Spin-3/2 Ising model on the hyperkagome lattice, with J₁, h and D

The infinite hyperkagome lattice has sites (1,−1,−1), (2,0,−1), (−1,1,−1), (1,0,0), (0,1,0), (−1,2,0), (−1,−1,1), (0,0,1), (2,2,1), (0,−1,2), (2,1,2), (1,2,2), repeated with periods (4,0,0), (0,4,0) and (0,0,4), with metric R² = x² + y² + z². Each site has a doubled spin S = ±1 or ±3, and H = Σ J SᵢSⱼ + Σ D Sᵢ² − Σ h Sᵢ, counting each pair once, with couplings labelled by symmetry class.

class | R² | example | pairs per site
1 | 2 | (1,0,0) to (0,1,0) | 2

Bound the ground-state energy per site, E₀, for (J₁, h, D) = (1, 5, 1), (10, 120, 9), (3, 5, 3) and (−3, 1, 1).

With spatial averages M = ⟨S⟩, Q = ⟨S²⟩ and C = ⟨SᵢSⱼ⟩, the energy per site is E = 2J₁C₁ − hM + DQ. An inequality that holds in every state of a small cluster can be averaged over all the cluster's symmetry images. That makes it a linear constraint on these moments in any configuration, periodic or not. Below, a, b, c, … are the values on a cluster's sites, in order, and brackets give the classes of their pairs. Each step adds a constraint that the last optimum violates, and minimizes E again. The steps were picked from a wider search, with the final certificate known.

For (1, 5, 1), E = −5M + Q + 2C₁. Term by term, E ≥ −32 at the moments (M, Q, C₁) = (3, 1, −9).
On the site a (1,0,0), ⟨(a−2)²⟩ = 4 − 4M + Q ≥ 1, as the sum is odd, so L₁ = 3 − 4M + Q ≥ 0. It was −8 at the last optimum; now linear programming gives E ≥ −24 at (3, 9, −9).
On (1,0,0), (0,1,0) [in class 1], (a+b−1)² ≥ 1 gives L₂ = −2M + Q + C₁ ≥ 0. It was −6; now E ≥ −12 at (3, 9, −3).
On the sites of L₂, (a+b−3)² ≥ 1 gives L₃ = 4 − 6M + Q + C₁ ≥ 0. It was −8; now E ≥ −10 at (1, 9, −7).
On the sites of L₂, −3a − 3b + ab ≥ −9 in all 4² states, so L₄ = 9 − 6M + C₁ ≥ 0. It was −4; now E ≥ −9 at (0, 9, −9).
On the equilateral triangle a (1,0,0), b (0,1,0), c (0,0,1) [all pairs in class 1], (a+b+c−2)² ≥ 1 gives L₅ = 1 − 4M + Q + 2C₁ ≥ 0. It was −8; now E ≥ −5/2 at (3/2, 5, 0).
On the sites of L₅, (a+b+c−4)² ≥ 1 gives L₆ = 5 − 8M + Q + 2C₁ ≥ 0. It was −2; now E ≥ −2 at (1, 1, 1).
The certificate is E + 2 = (3/4)L₅ + (1/4)L₆, in which no term is negative. From above, a search of periodic cells suggests S = −3 where x − y ≡ 1 mod 4; otherwise S = +3 (12-site cell). Per cell SᵢSⱼ sums to −72 over 24 pairs, and the moments are (1, 9, −3), so E₀ = −2.
Relative to the ordering energy (a uniformly random configuration’s energy minus this one’s), 5 + 2 = 7, the gap went 429%, 314%, 143%, 114%, 100%, 7.1%, 0, and dropping one constraint reopens it to 71% (L₅) or 7.1% (L₆).

For (10, 120, 9), E = −120M + 9Q + 20C₁. With L₁ to L₆, E ≥ −135 at (2, 5, 3).
On the sites of L₅, (a+b+c−6)² ≥ 1 gives L₇ = 35 − 36M + 3Q + 6C₁ ≥ 0. It was −4; now E ≥ −123 at (7/3, 19/3, 5).
The certificate is E + 123 = 2L₄ + 3L₇. Take S = −1 where y − z ≡ 1 mod 4; otherwise S = +3 (12-site cell). Per cell SᵢSⱼ sums to 24 over 24 pairs, and the moments are (5/3, 19/3, 1), so E₀ = −123.
Relative to the ordering energy, 45 + 123 = 168, the gap went 7.1%, 0, and dropping one constraint reopens it to 1.6% (L₄) or 7.1% (L₇). In this structure (0,1,0), (0,3,2), (2,0,3) and (2,2,1) and their periodic copies can each change at no cost, and no two share a term, so the residual entropy is at least (1/3) ln 2 per site.

For (3, 5, 3), E = −5M + 3Q + 6C₁. With L₁ to L₇, E ≥ −24 at (−3, 1, −7).
On the sites of L₂, (a+b+1)² ≥ 1 gives L₈ = 2M + Q + C₁ ≥ 0. It was −12; now E ≥ −10 at (−1, 9, −7).
On the sites of L₅, (a+b+c)² ≥ 1 gives L₉ = −1 + 3Q + 6C₁ ≥ 0. It was −16; now E ≥ −2/3 at (1/3, 1, −1/3).
The certificate is E + 2/3 = (5/4)L₅ + (7/12)L₉. Take S = −3 at (2,1,2); S = +3 at (2,2,1), (3,1,3); S = −1 at (0,1,0), (3,2,0), (3,3,1), (1,3,3); otherwise S = +1, with periods (4,0,0), (0,4,0), (0,0,4) (12-site cell). Per cell SᵢSⱼ sums to −32 over 24 pairs, and the moments are (1/3, 3, −4/3), so E₀ = −2/3.
Relative to the ordering energy, 15 + 2/3 = 47/3, the gap went 149%, 60%, 0, and dropping one constraint reopens it to 11% (L₅) or 60% (L₉).

For (−3, 1, 1), E = −M + Q − 6C₁. With L₁ to L₉, E ≥ −54 at (1, 1, 9).
On the sites of L₂, (b−a+1)² ≥ 1 gives L₁₀ = Q − C₁ ≥ 0. It was −8; now E ≥ −48 at (3, 9, 9).
The certificate is E + 48 = L₁₀ + (3 − M) + 5(9 − C₁). Take S = +3 everywhere. Per cell SᵢSⱼ sums to 216 over 24 pairs, which matches the optimum, so E₀ = −48.
Relative to the ordering energy, 5 + 48 = 53, the gap went 11%, 0, and dropping one constraint reopens it to 11% (L₁₀). For general couplings the multipliers are D on L₁₀, h on (3 − M) and −2J₁ − D on (9 − C₁). Varying D alone, the proof holds for 0 ≤ D ≤ 6.

The searches whose results were kept took 0.2 s.